Shooting with a truncated series for a linear-plus-quartic potential on the half-line

(a) A particle on the half-line x > 0, with ψ(0) = 0, has H = −d²/dx² + V with V = x⁴/4 + 9x (ħ²/2m = 1). E₀ is its lowest energy. Enclose E₀ with a few terms of a Taylor series.
(b) As in (a), with V = 2x⁴ + 9x.

Bounds are rounded outwards (lower ones down, upper ones up). Gaps and percentages come from the rounded numbers as printed.

(a) Writing ψ = xf(x) makes f a radial function in 3 dimensions, with ∇²f = f″ + 2f′/x and weight x².

Solve (H − E)Pφ = 0 by a series P = Σcₙxⁿ with c₀ = 1, and cut it off, leaving (H − E)Pφ = Rφ. If P > 0 and R ≥ 0, Barta's inequality gives E₀ ≥ E. If R ≤ 0 up to a first zero of P, then Pφ cut off there is a trial state, and E₀ ≤ E.

With E = 9 and φ = e^(−2x), n(n + 1)cₙ = 4ncₙ₋₁ − 13cₙ₋₂ + 9cₙ₋₃ + (1/4)cₙ₋₆. So c₁ = 4/2 = 2, c₂ = (16 − 13)/6 = 1/2, c₃ = (6 − 26 + 9)/12 = −11/12, c₄ = (−44/3 − 13/2 + 18)/20 = −19/120 and c₅ = (−19/6 + 143/12 + 9/2)/30 = 53/120. Stopping there,
  P = 53x⁵/120 − 19x⁴/120 − 11x³/12 + x²/2 + 2x + 1 = (x − 3/2)²(53x³/120 + 7x²/6 + 40x/27 + 4/9) + 467x³/4320 + 15x²/8 > 0
  R = 53x⁹/480 − 19x⁸/480 − 11x⁷/48 + 41x⁶/10 − 20x⁵/3 + 559x⁴/120 = x⁴(x − 1)²(53x³/480 + 29x²/160 + 11x/480 + 1903/480) + 119x⁵/96 + 111x⁴/160 ≥ 0
so E₀ ≥ 9.

With E = 12 and φ = e^(−5x/2), n(n + 1)cₙ = 5ncₙ₋₁ − (73/4)cₙ₋₂ + 9cₙ₋₃ + (1/4)cₙ₋₆. So c₁ = 5/2, c₂ = (25 − 73/4)/6 = 9/8 and c₃ = (135/8 − 365/8 + 9)/12 = −79/48. Stopping there,
  P(2) = 1 + 5 + 9/2 − 79/6 < 0
  −R = 79x⁷/192 − 9x⁶/32 − 5x⁵/8 + 233x⁴/16 − 7711x³/192 + 2971x²/96 = x²(x − 3/2)²(79x³/192 + 61x²/64 + 335x/256 + 395/32) + 4x²(x − 3/4)² + x²(355/384 − 229x/3072) ≥ 0 up to x = 2
so E₀ ≤ 12.

So 9.0 ≤ E₀ ≤ 12.0, a gap of 29% of the zero-point energy. Numerically (uncertified) E₀ ≈ 10.30. On the same scale the lower bound misses it by 13%, and the upper by 17%.

(b) With E = 32/3 and φ = e^(−2x), n(n + 1)cₙ = 4ncₙ₋₁ − (44/3)cₙ₋₂ + 9cₙ₋₃ + 2cₙ₋₆. So c₁ = 4/2 = 2, c₂ = (16 − 44/3)/6 = 2/9, c₃ = (8/3 − 88/3 + 9)/12 = −53/36, c₄ = (−212/9 − 88/27 + 18)/20 = −119/270 and c₅ = (−238/27 + 583/27 + 2)/30 = 133/270. Stopping there,
  P = 133x⁵/270 − 119x⁴/270 − 53x³/36 + 2x²/9 + 2x + 1 = (x − 5/3)²(133x³/270 + 973x²/810 + 144x/125 + 9/25) + 469x³/40500 + 13321x²/36450 > 0
  R = 133x⁹/135 − 119x⁸/135 − 53x⁷/18 + 439x⁶/90 − 1165x⁵/162 + 11399x⁴/1620 = x⁴(x − 3/2)²(133x³/135 + 56x²/27 + 10646x/10935 + 11399/3645) + 3829x⁷/43740 + 11x⁶/2430 ≥ 0
so E₀ ≥ 32/3 > 10.66.

With E = 13 and φ = e^(−5x/2), n(n + 1)cₙ = 5ncₙ₋₁ − (77/4)cₙ₋₂ + 9cₙ₋₃ + 2cₙ₋₆. So c₁ = 5/2, c₂ = (25 − 77/4)/6 = 23/24 and c₃ = (115/8 − 385/8 + 9)/12 = −33/16. Stopping there,
  P(2) = 1 + 5 + 23/6 − 33/2 < 0
  −R = 33x⁷/8 − 23x⁶/12 − 5x⁵ + 265x⁴/16 − 3093x³/64 + 3571x²/96 = x²(x − 6/5)²(33x³/8 + 479x²/60 + 411x/50 + 49589/2000) + x²(448151/300000 − 1053x/1600) ≥ 0 up to x = 2
so E₀ ≤ 13.

With E = 12 and φ = e^(−3x), n(n + 1)cₙ = 6ncₙ₋₁ − 21cₙ₋₂ + 9cₙ₋₃ + 2cₙ₋₆. So c₁ = 6/2 = 3, c₂ = (36 − 21)/6 = 5/2, c₃ = (45 − 63 + 9)/12 = −3/4 and c₄ = (−18 − 105/2 + 27)/20 = −87/40. Stopping there,
  P(2) = 1 + 6 + 10 − 6 − 174/5 < 0
  −R = 87x⁸/20 + 3x⁷/2 − 5x⁶ + 543x⁵/40 − 1637x⁴/40 + 27x³ = x³(x − 1)²(87x³/20 + 51x²/5 + 221x/20 + 979/40) + x³(x − 121/80)² + 1519x³/6400 ≥ 0 up to x = 2
so E₀ ≤ 12.

So 10.66 ≤ E₀ ≤ 12.00, a gap of 12% of the zero-point energy. Numerically (uncertified) E₀ ≈ 11.194. On the same scale the lower bound misses it by 4.8%, and the upper bounds 13.00 and 12.00 by 16% and 7.2%.